Two-electron density-matrix bounds for [1.1.1]propellane (C₅H₆) with C1–H1 at 2.2 Å, (8e, 8o)

The model geometry is D3h, with these bond lengths in Å: C1–C2, C1–C4, C2–C3, C2–C5, C3–C4, C4–C5 1.51; C2–C4 1.60; C1–H1, C1–H2, C3–H3, C3–H4, C5–H5, C5–H6 1.08. Angle: H1–C1–C2 118°. Dihedrals: C1–C2–C4–C3 −120°, H1–C1–C2–C4 about −109°. From there C1–H1 is set to 2.2 Å, the pieces moving rigidly. H is the Coulomb Hamiltonian of 8 electrons in the 8 natural orbitals of a ¹A′ CASSCF/6-31G solution, with 14 inner orbitals (11 a′, 3 a″) kept full. This finite model is defined by its integrals in double precision, and its lower bounds say nothing about the continuum.

Orbitals (Cs labels; main atomic weights):
1 (a′): σ(C–C, C–H); C2/C4 2p 23%, C5 2p 20%, H6 1s 16%
2 (a′): σ(C–C, C–H); H6 1s 26%, C5 2p 25%, C2/C4 2p 18%
3 (a″): σ(C2–C3, C3–C4); C3 2p 49%, C2/C4 2p 39%
4 (a′): σ(C1–H1); H1 1s 50%, C1 2p 39%
5 (a′): σ*(C1–H1); H1 1s 49%, C1 2p 38%
6 (a″): σ*(C2–C3, C3–C4); C3 2p 48%, C2/C4 2p 35%
7 (a′): σ*(C–C, C–H); H6 1s 28%, C3 2p 16%, C2/C4 2p 15%
8 (a′): σ*(C–C, C–H); H6 1s 27%, C2/C4 2p 19%, C5 2p 17%

The determinant Φ with occupations |22220000⟩ lies at −192.3666 hartree. E is H's lowest singlet eigenvalue, in millihartree (mEh) from there, and −E will be called the correlation energy. How closely does each positivity condition bound E, and what does it forbid?

Energy bounds are rounded outwards (lower ones down, upper ones up). The gaps and percentages that follow come from the printed numbers, and are rounded down where marked ≥.

⟨H⟩ is linear in the one- and two-electron density matrices (the moments), so its minimum under conditions that every state obeys is a lower bound, here certified in interval arithmetic. The minimizing moments are called the optimum. With annihilators a, occupations n = a†a and their total N, ⟨B†B⟩ ≥ 0 for any linear combination B of monomials aa (D), a†a† (Q) or a†a (G). For aaa (T1) or a†aa (T2), the three-electron terms cancel in ⟨B†B + BB†⟩ ≥ 0. The moments are spin-invariant, and obey the sum rules ⟨X(N − 8)⟩ = ⟨XS_z⟩ = 0 for X = 1 or a†a. So the 8 electrons form 10 singlet and 18 triplet pairs, as do the 8 holes. The 616 distinct moments fill blocks of these sizes.
operators | A′ | A″
D, Q, spin 0 | 24 | 12
D, Q, spin 1 | 16 | 12
G, spin 0 | 40 | 24
G, spin 1 | 40 | 24
T1, spin 1/2 | 94 | 74
T1, spin 3/2 | 26 | 30
T2, spin 1/2 | 288 | 224
T2, spin 3/2 | 120 | 104

H couples Φ by V = 178 mEh to a function with occupations |22202000⟩ that lies Δ = 335 above it, so those two alone reach about Δ/2 − √(V² + Δ²/4) = −77. Full CI (924 ¹A′ functions) gives a state Ψ with the leading weights |22220000⟩ 0.817, |22202000⟩ 0.152, |22020200⟩ 0.0070, |11220011⟩ 0.0041, |12120110⟩ 0.0021, |21120110⟩ 0.0020 and occupations 1.985, 1.981, 1.972, 1.685, 0.315, 0.027, 0.019, 0.016. Ψ proves E ≤ −130.5506 and is numerically exact, so a lower bound's gap to that is its own slack. Among cheaper upper bounds, CISD (87 functions) gives −120.2, CISDT (299 functions) gives −120.5 and CISDTQ (625 functions) gives −130.352.

In the ladder, Pauli caps each spin orbital at one electron. An eigenvalue is the least value of a condition's mean square over B with coefficients of norm 1, and the last column has those below −10⁻⁵ of the next two conditions, at each optimum.
conditions | E ≥ | gap | gap over −E | seconds | eigenvalues
D | −4037 | 3906.4494 | 2992% | 0.2 | Q −3.0, G −12
D+Pauli | −2702 | 2571.4494 | 1970% | 0.3 | Q −1.0, G −6.0
DQ | −277.6 | 147.0494 | 113% | 0.3 | G −0.89, T1 −0.47
DG | −135.04 | 4.4894 | 3.4% | 0.5 | Q −0.041, T1 −0.039
DQG | −133.53 | 2.9794 | 2.3% | 0.7 | T1 −0.0047, T2 −0.0067
DQG+T1 | −131.207 | 0.6564 | 0.50% | 1.5 | T2 −0.0024
DQG+T2 | −130.6252 | 0.0746 | 0.057% | 10 | –
DQG+T1+T2 | −130.6246 | 0.0740 | 0.057% | 10 | –

D alone lets orbital 2 [σ(C–C, C–H)] hold 3.89 electrons, and Pauli closes 34% of the D gap.

The D+Pauli optimum violates Q, for example on orbital 2 [σ(C–C, C–H)]. For B = a†₂↑a†₂↓, B†B = (1−n₂↑)(1−n₂↓) = 1 − n₂↑ − n₂↓ + n₂↑n₂↓ has the mean 0.004 in Ψ, but −0.956 in that optimum. In all, Q closes 94% of the D+Pauli gap. Imposing this inequality alone gives E ≥ −2677, or 1.0% of the gain from Q.

The DQ optimum violates G, for example on orbitals 3 [σ(C2–C3, C3–C4)], 4 [σ(C1–H1)], 5 [σ*(C1–H1)] and 6 [σ*(C2–C3, C3–C4)]. Take B₁ = a†₆↑a₅↓ and B₂ = a†₃↑a₄↓.
rounded mean of | Ψ | DQ
B₁†B₁ = n₅↓(1−n₆↑) = n₅↓ − n₅↓n₆↑ | 0.155 | 0.301
B₂†B₂ = (1−n₃↑)n₄↓ = n₄↓ − n₃↑n₄↓ | 0.012 | −0.048
B₁†B₂ = a†₅↓a₆↑a†₃↑a₄↓ = a†₃↑a†₅↓a₆↑a₄↓ | 0.001 | −0.259
The last column's −0.048 for B₂ is already impossible, and the cross term makes it worse. For B = B₁ + B₂, ⟨B†B⟩ = 0.301 − 0.048 − 2×0.259 = −0.265, against 0.169 in Ψ. In all, G closes 98% of the DQ gap. Imposing this 2×2 block alone gives E ≥ −270.4, or 5.0% of the gain from G. All of G on these 4 orbitals gives E ≥ −235.1, or 29% of that gain.

The DG optimum violates Q, for example on orbitals 3 [σ(C2–C3, C3–C4)], 4 [σ(C1–H1)] and 5 [σ*(C1–H1)]. Take B₁ = a†₃↑a†₃↓ and B₂ = a†₄↑a†₅↓.
rounded mean of | Ψ | DG
B₁†B₁ = (1−n₃↑)(1−n₃↓) = 1 − n₃↑ − n₃↓ + n₃↑n₃↓ | 0.009 | 0.009
B₂†B₂ = (1−n₄↑)(1−n₅↓) = 1 − n₄↑ − n₅↓ + n₄↑n₅↓ | 0.000 | 0.000
B₁†B₂ = a₃↓a₃↑a†₄↑a†₅↓ = a†₄↑a†₅↓a₃↓a₃↑ | 0.000 | −0.018
In the last column B₂ has a mean square of about zero, which by Cauchy–Schwarz leaves no room for such a cross term. For B = B₁ + B₂, ⟨B†B⟩ = 0.009 + 0.000 − 2×0.018 = −0.027, against 0.009 in Ψ. In all, Q closes 34% of the DG gap. Imposing this 2×2 block alone gives E ≥ −134.98, or 4.0% of the gain from Q. All of Q on these 3 orbitals gives E ≥ −134.90, or 9.3% of that gain.

The DQG optimum violates T1, for example on orbitals 1, 2 [σ(C–C, C–H)], 4 [σ(C1–H1)] and 7, 8 [σ*(C–C, C–H)]. Take B₁ = a₇↓a₄↑a₁↑, B₂ = a₈↓a₄↑a₂↑ and B₃ = a₈↓a₄↑a₁↑ (braces are anticommutators).
rounded mean of | Ψ | DQG
{B₁†, B₁} = n₁↑n₄↑n₇↓ + (1−n₁↑)(1−n₄↑)(1−n₇↓) = 1 − n₁↑ − n₄↑ − n₇↓ + n₁↑n₄↑ + n₁↑n₇↓ + n₄↑n₇↓ | 0.0061 | 0.0057
{B₂†, B₂} = n₂↑n₄↑n₈↓ + (1−n₂↑)(1−n₄↑)(1−n₈↓) | 0.0046 | 0.0024
{B₃†, B₃} = n₁↑n₄↑n₈↓ + (1−n₁↑)(1−n₄↑)(1−n₈↓) | 0.0050 | 0.0023
{B₁†, B₂} = [n₄↑ + (1−n₄↑)]a†₁↑a†₇↓a₈↓a₂↑ = a†₁↑a†₇↓a₈↓a₂↑ | −0.0032 | −0.0036
{B₁†, B₃} = [n₁↑n₄↑ − (1−n₁↑)(1−n₄↑)]a†₇↓a₈↓ = −(1 − n₁↑ − n₄↑)a†₇↓a₈↓ | 0.0006 | 0.0004
{B₂†, B₃} = [n₄↑n₈↓ − (1−n₄↑)(1−n₈↓)]a†₂↑a₁↑ = −(1 − n₄↑ − n₈↓)a†₂↑a₁↑ | 0.0012 | 0.0020
For B = B₁ + 2B₂ − B₃, the last column gives ⟨B†B + BB†⟩ = 0.0057 + 4×0.0024 + 0.0023 − 4×0.0036 − 2×0.0004 − 4×0.0020 = −0.0056, against 0.0107 in Ψ. In all, T1 closes 78% of the DQG gap. Imposing this 3×3 block alone gains next to nothing. All of T1 on these 5 orbitals gives E ≥ −133.38, or 6.5% of the gain from T1.

The DQG optimum violates T2, for example on orbitals 1, 2 [σ(C–C, C–H)], 5 [σ*(C1–H1)] and 7, 8 [σ*(C–C, C–H)]. Take B₁ = a†₅↓a₇↑a₂↑, B₂ = a†₅↓a₈↑a₁↑ and B₃ = a†₅↓a₈↑a₂↑.
rounded mean of | Ψ | DQG
{B₁†, B₁} = n₂↑(1−n₅↓)n₇↑ + (1−n₂↑)n₅↓(1−n₇↑) = n₅↓ − n₂↑n₅↓ + n₂↑n₇↑ − n₅↓n₇↑ | 0.0048 | 0.0037
{B₂†, B₂} = n₁↑(1−n₅↓)n₈↑ + (1−n₁↑)n₅↓(1−n₈↑) | 0.0049 | 0.0027
{B₃†, B₃} = n₂↑(1−n₅↓)n₈↑ + (1−n₂↑)n₅↓(1−n₈↑) | 0.0041 | 0.0021
{B₁†, B₂} = [(1−n₅↓) + n₅↓]a†₂↑a†₇↑a₈↑a₁↑ = a†₂↑a†₇↑a₈↑a₁↑ | −0.0037 | −0.0031
{B₁†, B₃} = [n₂↑(1−n₅↓) − (1−n₂↑)n₅↓]a†₇↑a₈↑ = (n₂↑ − n₅↓)a†₇↑a₈↑ | 0.0008 | 0.0004
{B₂†, B₃} = [(1−n₅↓)n₈↑ − n₅↓(1−n₈↑)]a†₁↑a₂↑ = −(n₅↓ − n₈↑)a†₁↑a₂↑ | 0.0009 | 0.0020
For B = B₁ + B₂ − B₃, the last column gives ⟨B†B + BB†⟩ = 0.0037 + 0.0027 + 0.0021 − 2×0.0031 − 2×0.0004 − 2×0.0020 = −0.0025, against 0.0030 in Ψ. In all, T2 closes 97% of the DQG gap. Imposing this 3×3 block alone gains next to nothing. All of T2 on these 5 orbitals gives E ≥ −133.31, or 7.6% of the gain from T2.

T2 closes 89% of the DQG+T1 gap. Its eigenvalue −0.0024 at that optimum belongs to B = 0.30 a†₇↑a₈↑a₂↑ + 0.28 a†₇↓a₈↓a₂↑ − 0.27 a†₁↓a₂↓a₂↑ + 0.25 a†₈↑a₇↑a₂↑ + 0.23 a†₈↓a₇↓a₂↑ + …

The optima's moments, here and above, are uncertified. In this selection, n with no arrow counts both spins, and S is an orbital's spin.
rounded mean of | Ψ | DQG+T1+T2 | DQG+T1 | DQG | DQ
n₁ | 1.985 | 1.985 | 1.985 | 1.985 | 1.820
n₂ | 1.981 | 1.981 | 1.980 | 1.980 | 1.814
n₃ | 1.972 | 1.972 | 1.971 | 1.970 | 1.726
n₄ | 1.685 | 1.685 | 1.685 | 1.684 | 1.026
n₅ | 0.315 | 0.315 | 0.315 | 0.317 | 0.972
n₆ | 0.027 | 0.027 | 0.028 | 0.030 | 0.274
n₇ | 0.019 | 0.019 | 0.019 | 0.019 | 0.190
n₈ | 0.016 | 0.016 | 0.016 | 0.016 | 0.178
a†₅↑a†₅↓a₄↓a₄↑ | −0.364 | −0.364 | −0.363 | −0.363 | −0.031
a†₆↑a†₆↓a₃↓a₃↑ | −0.091 | −0.091 | −0.092 | −0.096 | −0.134
a†₇↑a†₇↓a₂↓a₂↑ | −0.045 | −0.045 | −0.046 | −0.055 | −0.082
S₇·S₈ | −0.004 | −0.004 | −0.003 | −0.003 | 0.041
S₁·S₂ | −0.004 | −0.004 | −0.003 | −0.003 | 0.044

So −130.6246 ≤ E ≤ −130.5506. CISD provably holds at least 120.2/133.53 ≥ 90.0% of the correlation energy by DQG, and 120.2/130.6246 ≥ 92.0% by DQG+T1+T2.